Two qubits with XX coupling, and one mode with tilted coupling

With Pauli matrices X, Y, Z and an untruncated oscillator a, in units of a's quantum,
H = Z₁ + 2Z₂ + X₁X₂ + a†a + (0.8(X₁ − X₂) + 0.4(Z₁ − Z₂))(a + a†).
Bound the ground energy E from below, by sums of squares and by constraints on the ground state's moments.

Bounds are rounded outwards (lower ones down, upper ones up). Gaps and percentages come from the printed numbers, unless stated otherwise.

H is real. A Ritz state with up to 20 quanta gives E ≤ −4.88328665, which is S ≈ 1.72 below the uncoupled level at −3.162. Dropping the square A†A with A = 0.8(X₁ − X₂) + 0.4(Z₁ − Z₂) + a leaves −1.6 + Z₁ + 2Z₂ + 2.28X₁X₂ + 0.64(X₁Z₂ + Z₁X₂) + 0.32Z₁Z₂, so E ≥ −5.3247, a gap of 0.26 S.

Any other squares A†A may be dropped too, if what remains acts on the qubits alone. Letting A combine a, a† and qubit operators of the same symmetry gives −4.9191, closing 92% of that gap. Further terms in A, the best pair first, with the runners-up in brackets:
X₂a and X₂a†: −4.8993, 96% closed (in their place, the pair with Z₁a would reach about −4.9009 and that with Z₁Z₂a −4.9064).
iZ₁Y₂a and iZ₁Y₂a†: −4.8918, 98% closed (in their place, the pair with Z₁Z₂a would reach about −4.8918 and that with Z₁a −4.8924).
Y₁Y₂a and Y₁Y₂a†: −4.88409, 99.8% closed (in their place, the pair with iX₁Y₂a would reach about −4.88537 and that with X₁Z₂a −4.88537).

Pruned and rounded, such a certificate is H = R + Σ Qᵢⱼvᵢ†vⱼ, with Q positive semidefinite and given by its lower triangle:
v = (X₁, iY₁, Z₁, X₂, iY₂, Z₂, X₁Z₂, a, a†),
Q = [1.359; −0.5, 0.206; 0.614, −0.227, 0.285; −0.268, 0.039, −0.182, 0.906; 0.511, −0.235, 0.253, −0.181, 0.364; −0.22, 0.048, −0.121, 0.383, −0.086, 0.177; 0.563, −0.286, 0.249, 0.209, 0.358, 0.067, 0.546; 0.557, −0.111, 0.29, −0.817, 0.139, −0.396, −0.183, 0.933; 0.243, −0.111, 0.11, 0.017, 0.139, −0.004, 0.183, 0, 0.067].
Expanding reproduces H's terms with oscillators, here up to adjoints:
X₁a: 0.557 + 0.243 = 0.8
Z₁a: 0.29 + 0.11 = 0.4
X₂a: −0.817 + 0.017 = −0.8
Z₂a: −0.396 − 0.004 = −0.4
a†a: 0.933 + 0.067 = 1
iY₁a: 0.111 − 0.111 = 0
iY₂a: −0.139 + 0.139 = 0
X₁Z₂a: −0.183 + 0.183 = 0
What remains is R = −3.91 + 0.32X₁ + 0.172X₂ + 0.512Z₂ + 0.82X₁X₂ + 0.44X₁Z₂ + 0.47Y₁Y₂ + 0.364Z₁X₂ − 0.33Z₁Z₂, whose lowest eigenvalue gives E ≥ −4.969. This short version closes 81% of the first gap.

Allowing every A that is linear in the oscillator is the same as minimizing ⟨H⟩ over moments of degree 2 with all ⟨A†A⟩ ≥ 0, and gives −4.88342. An eigenstate also has ⟨[H, O]⟩ = 0, which that optimum violates. Of the most violated cases, these four gain most, with shares from unrounded bounds:
[H, Z₁Z₂a] = 0.4(Z₁ − Z₂) − 0.8i(Y₁Z₂ − Z₁Y₂) − Z₁Z₂a − 1.6i(Y₁Z₂a² + Y₁Z₂a†a − Z₁Y₂a² − Z₁Y₂a†a) has the mean −0.010. Imposed alone, it closes 8.1% of what is left.
[H, X₁a] = −0.8 + 0.4iY₁ + 0.8X₁X₂ + 0.4X₁Z₂ − X₁a + 2iY₁a + 0.8i(Y₁a² + Y₁a†a) has the mean −0.0023. Imposed alone, it closes 3.8% of what is left.
[H, Z₁a] = −0.4 − 0.8iY₁ + 0.8Z₁X₂ + 0.4Z₁Z₂ − Z₁a − 2iY₁X₂a − 1.6i(Y₁a² + Y₁a†a) has the mean 0.0058. Imposed alone, it closes 3.6% of what is left.
[H, Y₁Y₂a] = −0.4i(X₁Y₂ − Y₁X₂) − 0.8i(Y₁Z₂ − Z₁Y₂) − 2iX₁Y₂a − 4iY₁X₂a − Y₁Y₂a − 0.8i(X₁Y₂a² + X₁Y₂a†a − Y₁X₂a² − Y₁X₂a†a) − 1.6i(Y₁Z₂a² + Y₁Z₂a†a − Z₁Y₂a² − Z₁Y₂a†a) has the mean −0.0077. Imposed alone, it closes 3.1% of what is left.
A ground state has ⟨O†[H, O]⟩ ≥ 0 as well, since O cannot lower its energy. One case limits the fourth moment:
O = a²: ⟨1.6(X₁a†²a − X₂a†²a) + 0.8(Z₁a†²a − Z₂a†²a) + 2a†²a²⟩ ≤ 0.

In the table O runs over the products whose commutator fits the degree, and ⟨Oᵢ†[H, Oⱼ]⟩ is a positive matrix.
constraints | moments | lower bound | gap/S | time
degree 2: squares | 51 | −4.88342 | 7.8e-5 | 20 ms
and [H, O] | 51 | −4.8832937 | 4.1e-6 | 20 ms
and O†[H, O] | 51 | −4.8832935 | 4.0e-6 | 50 ms
degree 4: squares alone | 125 | −4.88342 | 7.8e-5 | 80 ms
and O†[H, O] for O = a² | 125 | −4.883337 | 2.9e-5 | 50 ms
and [H, O] | 125 | −4.8832895 | 1.7e-6 | 80 ms
and O†[H, O] | 125 | −4.88328694* | 1.7e-7 | 0.4 s
*Proved, but the solver was too inaccurate to tell whether these constraints give more.
Squares of degree 4 alone gain nothing, as their quartic terms cannot cancel. The solver's residuals are bounded with the ground state's ‖aᵏψ‖ ≤ 2.4ᵏ, which follows from taking those powers for O. Maximizing ⟨H⟩ under the last row's constraints gives E ≤ −4.872 with no trial state.

With ⟨H⟩ held below the Ritz bound, the sixth row encloses these moments of the equal mixture of ground states:
moment | first row's optimum (uncertified) | proved
⟨Z₁⟩ | 0.073 | [0.0737, 0.0739]
⟨Z₂⟩ | −0.678 | [−0.6785, −0.6783]
⟨X₁X₂⟩ | −0.728 | [−0.7277, −0.7276]
⟨X₁a⟩ | −1.663 | [−1.6640, −1.6638]
⟨Z₁a⟩ | −0.178 | [−0.1775, −0.1773]
⟨X₂a⟩ | 1.249 | [1.2487, 1.2489]
⟨Z₂a⟩ | 1.119 | [1.1201, 1.1204]
⟨a²⟩ | 2.848 | [2.8491, 2.8494]
⟨a†a⟩ | 2.824 | [2.8256, 2.8261]